The monomer–dimer gas on the hexagonal diamond lattice with two types of bond

The infinite hexagonal diamond lattice has sites A, B, C and D in each cell (r₁,r₂,r₃). With a bare letter meaning cell 0, the bonds of type 1 are the translates of A–B, A–B(−1,0,0), A–B(0,−1,0), A–D(0,0,−1), C–D, C–D(1,0,0) and C–D(0,1,0); those of type 2 are the translates of B–C. Dimers cover bonds, no two sharing a site, with activity 3z on type 1 and z on type 2, where z = 1/4. Bound the pressure p = lim (ln Z)/N per site.

Bounds are rounded outwards (lower ones down, upper ones up). Gaps and percentages come from the printed numbers.

By Heilmann–Lieb the matching polynomial's roots are real, with squares x ≤ 4×9 = 36, as a path continues along bonds of total weight at most 9. So p is the mean of g(x) = ½ ln(1 + (1/4)x), whose derivatives alternate in sign. By Godsil, ⟨xᵏ⟩ counts closed walks of length 2k on the tree of self-avoiding paths, each outward step weighted by its activity over z.

From A or D, the paths of 1, 2, … steps weigh 12, 90, 756, 6156, 49572, and the closed walks of 2, 4, … steps 12, 12² + 3×3×7 + 3×9 = 234, 12³ + 2×12×90 + 3×3×7² + 3×9² + 756 = 5328, then 131472 and 3410568.
From B or C, the paths of 1, 2, … steps weigh 10, 90, 702, 5724, 47142, and the closed walks of 2, 4, … steps 10, 10² + 3×3×9 + 9 = 190, 10³ + 2×10×90 + 3×3×9² + 9² + 702 = 4312, then 106552 and 2770444.
With eight rings of 6 bonds per cell, of total weight 3888, the mean first departs from that on the tree of all non-reversing paths at k = 6: 83058872 − 12×3888/4 = 83047208.

For k = 0, 1, …, the moments mₖ = ⟨xᵏ⟩ begin 1, 11, 212, 4820, 119012, 3090506, 83047208, 2287548428. The means of (36 − x)xᵏ begin 25, 184, 2812, 54508, 1193926, 28211008.

A Gauss, Radau or Lobatto rule replaces the spectrum by a few weighted nodes with the same moments up to order K, fixing none, one or both ends of x's range as nodes. The others are the roots of a polynomial that is orthogonal under the weight which vanishes at those ends. The rule integrates a Hermite interpolant of g, whose remainder has one sign, so rules with a node at 0 give lower bounds and the others upper bounds.
K = 1: Lobatto gives (25/36) g(0) + (11/36) g(36), so p ≥ 0.351.
   Gauss gives g(11), so p ≤ 0.661.
K = 2: Radau gives (91/212) g(0) + (121/212) g(212/11), so p ≥ 0.502.
   Radau gives (625/716) g(184/25) + (91/716) g(36) ≈ 0.456 + 0.146, so p ≤ 0.602.
K = 3: Lobatto gives 0.3600 g(0) + 0.5811 g(703/46) + 0.05885 g(36) ≈ 0 + 0.4570 + 0.0678, so p ≥ 0.524.
   Gauss, from the roots of 91x² − 2488x + 8076, gives 0.6348 g(3.764) + 0.3652 g(23.58) ≈ 0.211 + 0.353, so p ≤ 0.564.
K = 4: Radau, from the roots of 673x² − 23941x + 166512, gives 0.2753 g(0) + 0.4762 g(9.483) + 0.2485 g(26.09) ≈ 0 + 0.289 + 0.251, so p ≥ 0.540.
   Radau, from the roots of 3037x² − 70441x + 176844, gives 0.5603 g(2.864) + 0.41067 g(20.33) + 0.029067 g(36) ≈ 0.1513 + 0.3707 + 0.0335, so p ≤ 0.556.
K = 5: Lobatto, from the roots of 29474x² − 922304x + 5363859, gives 0.24481 g(0) + 0.44070 g(7.7206) + 0.29964 g(23.572) + 0.014852 g(36) ≈ 0 + 0.2369 + 0.2892 + 0.0171, so p ≥ 0.5432.
   Gauss, from the roots of 10186x³ − 445565x² + 4795288x − 7384908, gives 0.4524 g(1.842) + 0.3708 g(14.22) + 0.17684 g(27.683) ≈ 0.0857 + 0.2811 + 0.1830, so p ≤ 0.5498.

Gaps are relative to the last row's midpoint, p ≈ 0.547, and K = 9 is skipped.
K | p ≥ | p ≤ | gap/p
6 | 0.5456 | 0.5485 | 0.53%
7 | 0.5462 | 0.5475 | 0.24%
8 | 0.54667 | 0.54723 | 0.10%
10 | 0.54687 | 0.54699 | 0.022%
11 | 0.546891 | 0.546944 | 0.0097%
These rules and 11 exact moments took 0.4 s. The Mayer series begins 11/8 − 53/16 + 1205/96 − 29753/512 ≈ −47.50, with growing terms. At K = 8, knowing only x ≤ 72 gives p ≤ 0.54736, and having no ceiling p ≤ 0.54746, which multiply the gap by 1.2 and 1.4.

The covered share of the sites is ρ = ⟨zx/(1 + zx)⟩. Its derivatives in x alternate too, and the rules without the top node are Padé approximants. These are the first few.
ρ ≤ 11z/(1 + 11z) ≤ 0.7334
ρ ≥ 121z/(11 + 212z) ≥ 0.4726
ρ ≤ (1001z + 8076z²)/(91 + 2488z + 8076z²) ≤ 0.6200
ρ ≥ (7403z + 120675z²)/(673 + 23941z + 166512z²) ≥ 0.5504
ρ ≤ (112046z + 2741783z² + 7384908z³)/(10186 + 445565z + 4795288z² + 7384908z³) ≤ 0.5866
K = 11 gives 0.57461 ≤ ρ ≤ 0.57504. The Bethe approximation, which ignores rings, gives p ≈ 0.546868, and that lies 0.0042% of p below the lower bound.